Glauber dynamics of the Ising antiferromagnet in a field on the square bilayer

Every site of the square bilayer (each site has 4 in-plane bonds and 1 interlayer bond) has a spin + or −. A configuration's weight has a factor 2/3 per in-plane bond with equal spins, 4/5 per interlayer bond with equal spins and 3 per +. At rate 1 each site is redrawn given the rest. Bound the generator's least nonzero decay rate Δ, for all large periodic systems whose sides are multiples of 6 cells.

All bounds and ranges are rounded outwards (lower limits down, upper ones up). The percentage width comes from the printed bounds.

Dobrushin's bound. A one-site difference between two coupled copies heals at rate 1. It spreads to a neighbour no faster than its influence, the total variation by which it changes that neighbour's law. So Δ ≥ 1 − Σ influence. Throughout, outside neighbours are treated as independent, even if shared or adjacent, which only adds cases. A site's law, as one neighbour (the partner) changes, with one row for each value of its odds:
other neighbours | odds +:− without the partner | P(+) if the partner is +, − | influence (decimals rounded up)
in-plane bond:
in-plane +++, interlayer + | 32:45 | 64/199, 16/31 | 1200/6169
in-plane +++, interlayer − | 10:9 | 20/47, 5/8 | 75/376
in-plane ++−, interlayer + | 8:5 | 16/31, 12/17 | 100/527
in-plane ++−, interlayer − | 5:2 | 5/8, 15/19 | 25/152
in-plane +−−, interlayer + | 18:5 | 12/17, 27/32 | 75/544
in-plane +−−, interlayer − | 45:8 | 15/19, 135/151 | 300/2869
in-plane −−−, interlayer + | 81:10 | 27/32, 243/263 | 675/8416
in-plane −−−, interlayer − | 405:32 | 135/151, 1215/1279 | 0.0560
interlayer bond:
in-plane ++++ | 16:27 | 64/199, 20/47 | 972/9353
in-plane +++− | 4:3 | 16/31, 5/8 | 27/248
in-plane ++−− | 3:1 | 12/17, 15/19 | 27/323
in-plane +−−− | 27:4 | 27/32, 135/151 | 243/4832
in-plane −−−− | 243:16 | 243/263, 1215/1279 | 0.0261
Here 1 − (4·75/376 + 1·27/248) gives Δ ≥ 0.0932.

Pairs. Minus the generator is a sum H of projectors hₓ = 1 − (conditional average over site x), which commute unless adjacent, so H² ≥ H + Σ{h,h′} over bonds. Also {h,h′} ≥ −c(h + h′), with c the two sites' maximal correlation given the rest. The largest distinct values:
bond | their odds without each other | joint weights | c²
in-plane | 10:9, 10:9 | [[100,135], [135,81]] | 10125²/(235·216·235·216) = 5625/141376
interlayer | 4:3, 4:3 | [[16,15], [15,9]] | 81²/(31·24·31·24) = 729/61504
So the largest c on each bond equals the largest influence, and this gains nothing on Dobrushin.

The coefficient of h may depend on the other sites, which h leaves alone. An exact check shows {h,h′} + ah + a′h′ ≥ 0 with these a, listed by the site's odds without its partner, for partner +, −:
in-plane bond: 32:45 → 0.177, 0.207; 45:8 → 0.089, 0.221; 81:10 → 0.071, 0.19; 405:32 → 0.049, 0.187; 10:9 → 0.167, 0.237; 18:5 → 0.12, 0.223; 8:5 → 0.164, 0.237; 5:2 → 0.138, 0.246
interlayer bond: 16:27 → 0.077, 0.12; 27:4 → 0.048, 0.075; 243:16 → 0.026, 0.041; 4:3 → 0.089, 0.137; 3:1 → 0.075, 0.116
Over its bonds, a site's a add up, for example, to 4·0.177 + 0.077 = 0.785 amid in-plane ++++, interlayer +; 0.207 + 3·0.164 + 0.089 = 0.788 amid in-plane +++−, interlayer +; 2·0.12 + 2·0.237 + 0.075 = 0.789 amid in-plane ++−−, interlayer +; 4·0.167 + 0.12 = 0.788 amid in-plane ++++, interlayer −; 0.237 + 3·0.138 + 0.137 = 0.788 amid in-plane +++−, interlayer −; 2·0.089 + 2·0.246 + 0.116 = 0.786 amid in-plane ++−−, interlayer −; 0.071 + 3·0.223 + 0.048 = 0.788 amid in-plane +−−−, interlayer +. The largest possible sum is 0.789, so Δ ≥ 0.211.

Clusters. A semidefinite program shares the products in H² among the bonds and the connected sets of k sites, so that each set's Σb{h,h′} + Σah is ≥ 0 for every boundary. Then Δ ≥ 1 − Σa, summed over the sets that contain a site.
k | shapes | boundary cases | Δ ≥ (each a constant) | Δ ≥ (each a depends on the neighbours) | unknowns in the latter | seconds
2 | 2 | 51 | 0.0932 | 0.215 | 26 | 0.05
3 | 2 | 427 | 0.108 | 0.228 | 107 | 0.5
4 | 7 | 4042 | 0.140 | 0.235 | 299 | 52
Without the positive products of non-neighbours, k = 4 gives 0.228.

Upper bound. Δ ≤ ⟨H²⟩/⟨H⟩ for any test function. Take Σεₓuₓ, with u = 1, −1 on +, − and ε alternating in sign. With dₓ = hₓuₓ, the ratio is 1 + 2Σ_bonds Re(ε*ε′)⟨dd′⟩/Σ_sites |ε|²⟨d²⟩. Each average lies between its extremes over all boundary conditions of a surrounding patch:
patch | ⟨d²⟩ | ⟨dd′⟩ in-plane | ⟨dd′⟩ interlayer | Δ ≤
10 sites (0.02 s) | 0.586 to 0.919 | 0.093 to 0.173 | 0.0471 to 0.096 | 0.544
14 sites (0.03 s) | 0.617 to 0.902 | 0.096 to 0.168 | 0.0508 to 0.0929 | 0.518
20 sites (0.7 s) | 0.645 to 0.881 | 0.102 to 0.157 | 0.0551 to 0.0859 | 0.475
Per cell, the last is 1 + (−8·0.102 − 2·0.0551)/(2·0.881). So 0.235 ≤ Δ ≤ 0.475, a width of 51% of the upper bound.